A one-dimensional mixture of one Bose gas and one Fermi gas with contact repulsion

Spinless particles fill an infinite line, with ħ = 1, total density 1 and pair potentials λc δ(x − x′). We bound the ground-state energy per particle, E, at λ = 0.05, 0.2, 0.5 and 10.

Species | Density | Mass | c with A | c with B
A (boson) | 0.6 | 1 | 2 | 2
B (fermion) | 0.4 | 1 | 2 | –

Bounds on E and e(γ) are rounded outwards (lower ones down, upper ones up). Gaps come from the printed numbers.

A Lieb–Liniger gas of density n, inverse mass μ and coupling g has the energy density μn³e(γ)/2, with γ = g/(μn). Here e rises from γ at weak coupling to π²/3, and is enclosed from its integral equation, at the unrounded γ. The lowest state of any symmetry is bosonic, so this is a lower bound for any set of species that share μ and g. Split H into such pieces, where the μ's of those that hold a species add to at most its 1/mass, and the g's of those that hold a pair to at most its λc. The pieces' energies add to a lower bound. Like fermions never meet, so their coupling counts as ∞.

λ | Piece | n | μ | g | γ | e(γ) ≥ | Energy
0.05 | AB | 1 | 0.074 | 0.1 | 1.35 | 0.8000 | 0.02960
0.05 | B | 0.4 | 0.926 | ∞ | ∞ | 3.289 | 0.09746
So E ≥ 0.1270.
0.2 | AB | 1 | 0.3 | 0.4 | 1.33 | 0.7923 | 0.1188
0.2 | B | 0.4 | 0.7 | ∞ | ∞ | 3.289 | 0.0737
So E ≥ 0.192.
0.5 | AB | 1 | 0.74 | 1 | 1.35 | 0.8000 | 0.2960
0.5 | B | 0.4 | 0.26 | ∞ | ∞ | 3.289 | 0.0274
So E ≥ 0.323.
10 | AB | 1 | 1 | 20 | 20.0 | 2.724 | 1.3620
So E ≥ 1.362.

From above, a group of species shares one Lieb–Liniger wavefunction, with μ averaged over its particles and g over its pairs. Groups that overlap are independent, and add the mean field λc n n′ for each two of their species. Separate domains divide the line; n is then the density inside one, and its energy is weighted by its share.

λ | Group | Domain (share) | n | μ | g | γ | e(γ) ≤ | Energy
0.05 | A | 1 (1) | 0.6 | 1 | 0.1 | 0.167 | 0.1396 | 0.01508
0.05 | B | 1 (1) | 0.4 | 1 | ∞ | ∞ | 3.290 | 0.10528
Mean field adds 0.02400, so E ≤ 0.1444.
0.2 | A | 1 (1) | 0.6 | 1 | 0.4 | 0.667 | 0.4641 | 0.0501
0.2 | B | 1 (1) | 0.4 | 1 | ∞ | ∞ | 3.290 | 0.1053
Mean field adds 0.0960, so E ≤ 0.252.
0.5 | A | 1 (1) | 0.6 | 1 | 1 | 1.67 | 0.9284 | 0.1003
0.5 | B | 1 (1) | 0.4 | 1 | ∞ | ∞ | 3.290 | 0.1053
Mean field adds 0.2400, so E ≤ 0.446.
10 | A | 1 (0.58) | 30/29 | 1 | 20 | 19.3 | 2.708 | 0.8694
10 | B | 2 (0.42) | 20/21 | 1 | ∞ | ∞ | 3.290 | 0.5968
So E ≤ 1.467.

Method | λ = 0.05 | λ = 0.2 | λ = 0.5 | λ = 10
E ≥, pieces of one species (0.02 s per λ) | 0.1203 | 0.155 | 0.205 | 0.421
E ≥, pieces of up to two species (0.02 s) | 0.1270 | 0.192 | 0.323 | 1.362
E ≤, all independent | 0.1444 | 0.252 | 0.446 | 5.222
E ≤, one group | 1.6450 | 1.645 | 1.645 | 1.645
E ≤, all apart | 0.2478 | 0.412 | 0.606 | 1.467
E ≤, best grouping | 0.1444 | 0.252 | 0.446 | 1.467
best gap/upper bound | 12% | 24% | 28% | 7.2%